6 to 29 fermions held together by a power-law potential in two dimensions

N identical fermions move in the two-dimensional continuum at zero total momentum, with H = Σpᵢ²/2m + Σv(rᵢⱼ) over all pairs and v(r) = r⁴. Units are ħ = m = 1. They have two spin states. Bound the bottom E of the spectrum when these hold 3 + 3, 4 + 4, 8 + 7 or 15 + 14 particles.

Bounds are rounded outwards (lower ones down, upper ones up), with each boson energy in the summary rounded up. Gaps come from the printed numbers.

Pairs. At zero total momentum H is the sum over pairs of ap² + v with a = 2/N (Hall–Post), so an even pair is above that operator's lowest even level, and an odd pair above its lowest odd one. Even pairs outnumber odd ones by at most Σ(column − row) over the Young diagram whose columns are the spin populations.
Stars. H is also half the sum, over each choice of a central particle, of the others moving independently around it in ap² + v with a = 1/(N − 1) (Lévy-Leblond). They must fill its levels by Pauli's rule. Let Fₙ be the sum of the lowest n states; labels such as 1p count the levels within a partial wave. A spin state with n particles then contributes [(N − n)Fₙ + nFₙ₋₁]/2.
Upper bounds come from determinants of oscillator orbitals, the lowest being exp(−r²/2s), filled in the order x, y, xx, xy, …. With Q quanta, their internal kinetic energy is (Q + (N − 1))/2s, and their potential energy is a sum of Talmi integrals Iₖ, the means of v in the densities r²ᵏ exp(−r²/2s). As v is convex in r², any tangent α + λr² lies below it, and that solvable problem bounds E from the same side (envelope theory).

N = 3 + 3. At a = 1/3 the even and odd levels are at least 1.127 and 2.593. The diagram gives −3, so at least 9 of the 15 pairs are odd, and E ≥ 6 × 1.127 + 9 × 2.593 ≥ 30.09. At a = 1/5 the lowest states are at or above 0.801 (1s) and 1.844 (1p ×2), so E ≥ 3 F₃ + 3 F₂ = 3 × 4.489 + 3 × 2.645 ≥ 21.40. The determinant has Q = 4 and ⟨H⟩ = 4.5/s + 5I₀ + 8I₁ + 2I₂. At s = 0.19, I₀, I₁, … ≈ 0.2888, 0.8664, 1.733, so ⟨H⟩ ≈ 23.684 + 11.841 and E ≤ 35.53. The tangent at r = 0.903 has α ≈ −0.6649 and λ ≈ 1.631, so E ≥ 15α + 9√(12λ) ≥ 29.84.

N = 4 + 4. At a = 1/4 the even and odd levels are at least 0.930 and 2.140. The diagram gives −8, so at least 18 of the 28 pairs are odd, and E ≥ 10 × 0.930 + 18 × 2.140 ≥ 47.82. At a = 1/7 the lowest states are at or above 0.640 (1s), 1.474 (1p ×2) and 2.439 (1d ×2), so E ≥ 4 F₄ + 4 F₃ = 4 × 6.027 + 4 × 3.588 ≥ 38.46. The determinant has Q = 8 and ⟨H⟩ = 7.5/s + (489/64)I₀ + (255/16)I₁ − (37/32)I₂ + (63/16)I₃ + (105/64)I₄. At s = 0.161, I₀, I₁, … ≈ 0.20737, 0.62210, 1.2442, 2.0737, 3.1105, so ⟨H⟩ ≈ 46.584 + 23.329 and E ≤ 69.92. The tangent at r = 0.912 has α ≈ −0.69180 and λ ≈ 1.6635, so E ≥ 28α + 15√(16λ) ≥ 58.01.

N = 8 + 7. At a = 2/15 the even and odd levels are at least 0.611 and 1.407. The diagram gives −42, so on average at least 73.5 of the 105 pairs are odd, and E ≥ 31.5 × 0.611 + 73.5 × 1.407 ≥ 122.6. At a = 1/14 the lowest states are at or above 0.403 (1s), 0.928 (1p ×2), 1.536 (1d ×2), 1.640 (2s) and 2.210 (1f ×2), so E ≥ 3.5 F₈ + 8 F₇ + 3.5 F₆ = 3.5 × 11.391 + 8 × 9.181 + 3.5 × 6.971 ≥ 137.7. The determinant has Q = 25 and ⟨H⟩ ≈ 19.5/s + 5661 s². At s = 0.12, ⟨H⟩ ≈ 162.50 + 81.52 and E ≤ 244.1. The tangent at r = 0.896 has α ≈ −0.6445 and λ ≈ 1.606, so E ≥ 105α + 39√(30λ) ≥ 203.0.

N = 15 + 14. At a = 2/29 the even and odd levels are at least 0.3943 and 0.9071. The diagram gives −182, so at least 294 of the 406 pairs are odd, and E ≥ 112 × 0.3943 + 294 × 0.9071 ≥ 310.8. At a = 1/28 the lowest states are at or above 0.2542 (1s), 0.5850 (1p ×2), 0.9682 (1d ×2), 1.0335 (2s), 1.3928 (1f ×2), 1.4978 (2p ×2), 1.8520 (1g ×2), 1.9857 (2d ×2) and 2.0318 (3s), so E ≥ 7 F₁₅ + 15 F₁₄ + 7 F₁₃ = 7 × 19.8825 + 15 × 17.8507 + 7 × 15.8650 ≥ 517.9. The determinant has Q = 76 and ⟨H⟩ ≈ 52/s + 38586 s². At s = 0.0877, ⟨H⟩ ≈ 592.93 + 296.78 and E ≤ 889.8. The tangent at r = 0.882 has α ≈ −0.6052 and λ ≈ 1.556, so E ≥ 406α + 104√(58λ) ≥ 742.2.

Summary. The first bound puts every pair in the even level. The gap is between the best lower bound and the upper one, relative to the trial state's kinetic energy.
N | no Pauli rule | parity | stars | envelope | upper bound | gap
3 + 3 | 16.90 | 30.09 | 21.40 | 29.84 | 35.53 | 23% (parity)
4 + 4 | 26.04 | 47.82 | 38.46 | 58.01 | 69.92 | 26% (envelope)
8 + 7 | 64.1 | 122.6 | 137.7 | 203.0 | 244.1 | 25% (envelope)
15 + 14 | 160.0 | 310.8 | 517.9 | 742.2 | 889.8 | 25% (envelope)
Subtracting the energy of a Gaussian state of as many bosons proves that antisymmetry costs at least 30.09 − 17.18 = 12.91 for N = 6, 58.01 − 26.46 = 31.55 for N = 8, 203.0 − 65.3 = 137.7 for N = 15 and 742.2 − 162.6 = 579.6 for N = 29.